Magnetization steps of spins 3/2 on a polyhedron of 16 triangles and 1 hexagon

All 12 sites have spin s = 3/2. H = Σ J Sᵢ·Sⱼ over 27 bonds:
J = 1 on the path 1–2–…–12, 1–3, 1–10, 1–11, 2–7, 2–11, 3–7, 4–6, 4–7, 5–8, 5–9, 6–8, 7–11, 8–11, 8–12, 9–12, 10–12
Bound the lowest energy E(S) of each total spin. With M the total Sᶻ, which M are provably the ground state's in H − hM?

Bounds on E(S) are rounded outwards (lower ones down, upper ones up), and the largest ε is rounded up. Gaps, steps and percentages come from the printed numbers.

The polarized state has E(18) = 27×2.25 = 60.75. A magnon Σ uᵢS⁻ᵢ lowers this by ε if εuᵢ = Σⱼ J sⱼ(uᵢ − uⱼ). Here Σⱼ J sⱼ is 6 on {1…6,9,10,12} and 9 on {7,8,11}, which leads to ε(ε − 6)(ε − 9)²(ε² − (21/2)ε + 81/4)²(ε² − 18ε + 297/4)² = 0. The largest ε is the top root of ε² − 18ε + 297/4, just under 11.5981 (2-fold). With each spin split into 2s spins 1/2, magnons are bosons whose hard cores and SᶻSᶻ repulsion (J > 0) only raise the energy, so E(18 − k) ≥ 60.75 − 11.5981k, and ε is the saturation field.

For S = 15, split H − 10.55M into solvable pieces and their symmetry images, whose minima add up to a lower bound. S(A) sums the spins on the sites A, and a ⊗ b → c gives the sizes of two spins and of their sum. M′ is a piece's own M:
  0.4 S₁·S₁₀ − 1.2M′ is least at 3/2 ⊗ 3/2 → 2: 0.4×(−0.75) − 1.2×2 = −2.7; likewise S₃·S₄ and S₅·S₉
  0.1 S₇·S(2,3,4) − 0.5M′ is least at 3/2 ⊗ 9/2 → 4: 0.1×(−4.25) − 0.5×4 = −2.425 [6 images]
  0.2 S₇·S(2,3,4,6) − 1.3M′ is least at 3/2 ⊗ 6 → 11/2: 0.2×(−5) − 1.3×(11/2) = −8.15; likewise S₈·S(5,6,9,12) and S₁₁·S(1,2,10,12)
  0.5 S(1,2,3)² − 4.5M′ is least at spin 7/2: 0.5×15.75 − 4.5×(7/2) = −7.875; likewise S(4,5,6)² and S(9,10,12)²
  0.3 S(1,10,11)² − 2.55M′ is least at spin 7/2: 0.3×15.75 − 2.55×(7/2) = −4.2; likewise S(3,4,7)² and S(5,8,9)²
  0.35 S(2,7,11)² − 2.45M′ is least at spin 5/2: 0.35×8.75 − 2.45×(5/2) = −3.0625; likewise S(6,7,8)² and S(8,11,12)²
  0.15 S(7,8,11)² − 0.8M′ is least at spin 5/2: 0.15×8.75 − 0.8×(5/2) = −0.6875
Bonds in several pieces get their full J: 0.6 + 0.4 = 1 on 1–10; 0.6 + 0.2 + 2×0.1 = 1 on 1–11; 0.7 + 0.2 + 0.1 = 1 on 2–7; 0.7 + 0.3 = 1 on 7–8 (and bonds equivalent by symmetry). The pieces' fields total 4.5 + 2.55 + 1.3 + 1.2 + 2×0.5 = 10.55 on 1, 3, 4, 5, 9, 10; 4.5 + 2.45 + 2×1.3 + 2×0.5 = 10.55 on 2, 6, 12; 2.55 + 2×2.45 + 1.3 + 0.8 + 2×0.5 = 10.55 on 7, 8, 11. Subtract the squares' s(s+1) terms, 40.5. The sum is −3×2.7 − 6×2.425 − 3×8.15 − 3×7.875 − 3×4.2 − 3×3.0625 − 0.6875 − 40.5 = −133.7, so at M = S, E(S) ≥ −133.7 + 10.55S.

A moment bound minimizes ⟨H⟩ requiring only ⟨O†O⟩ ≥ 0 for spin polynomials O of a given degree, and that S² acts as S(S+1) in the moments used. From degree 2 it also uses two facts about a sector's lowest state: ⟨[H, Sᵢ·Sⱼ×Sₖ]⟩ = 0, and ⟨[O, [H, O]]⟩ ≥ 0 for O = Σ c Sᵢ·Sⱼ. At S = 15 the sizes are 14 (<0.1 s) and 408 (0.6 s) moments. Certified bounds on E(S), with the pieces retuned for each S:
S | multiplets | magnons ≥ | pieces ≥ | degree 1 ≥ | degree 2 ≥ | trial ≤
17 | 11 | 49.15 | 47.94 | 30.65 | 48.99 | 49.16
16 | 66 | 37.55 | 35.72 | 21.15 | 38.20 | 38.54
15 | 286 | 25.95 | 24.61 | 12.34 | 28.36 | 28.83
14 | 989 | 14.35 | 15.24 | 4.18 | 19.39 | 20.03
13 | 2871 | 2.75 | 6.79 | −3.35 | 11.23 | 11.99
12 | 7216 | −8.84 | −1.33 | −10.28 | 3.79 | 4.65
11 | 16,016 | −20.44 | −8.47 | −16.63 | −3.01 | −1.99
10 | 31,812 | −32.04 | −14.90 | −22.41 | −9.19 | −8.02
9 | 57,068 | −43.64 | −20.90 | −27.63 | −14.76 | −13.47
8 | 93,016 | −55.24 | −26.25 | −32.29 | −19.74 | −18.37
7 | 138,216 | −66.83 | −30.75 | −36.42 | −24.13 | −22.73
6 | 187,396 | −78.43 | −35.25 | −40.01 | −27.93 | −26.52
5 | 231,308 | −90.03 | −39.00 | −43.07 | −31.14 | −29.76
4 | 258,192 | −101.63 | −42.75 | −45.60 | −33.78 | −32.51
3 | 256,816 | −113.23 | −45.00 | −47.62 | −35.85 | −34.67
2 | 220,286 | −124.82 | −47.25 | −49.13 | −37.38 | −36.30
1 | 149,226 | −136.42 | −47.25 | −50.13 | −38.37 | −37.39
0 | 52,844 | −148.02 | −47.25 | −50.63 | −38.83 | −37.94

Relative to the spectrum's width, about 60.75 + 37.94 = 98.69, the worst gaps to the trial energies are 112% for magnons (at S = 0), 11% for pieces (at S = 2), 19% for degree 1 (at S = 17) and 1.4% for degree 2 (at S = 6).

M = S is lowest wherever its trial energy − hS is below the lower bound − hS′ of every other spin S′. That proves these steps below saturation:
  M = 16 between h = 38.54 − 28.36 = 10.18 and 49.15 − 38.54 = 10.61
  M = 17 between h = 49.16 − 38.2 = 10.96 and 60.75 − 49.16 = 11.59
The widest of these, at 17/18 of the full M, spans 5.4% of the saturation field. The table leaves M = 0, 1, 2, 3, 4, 5, 6, 7, 8, 9, 10, 11, 12, 13, 14 and 15 undecided.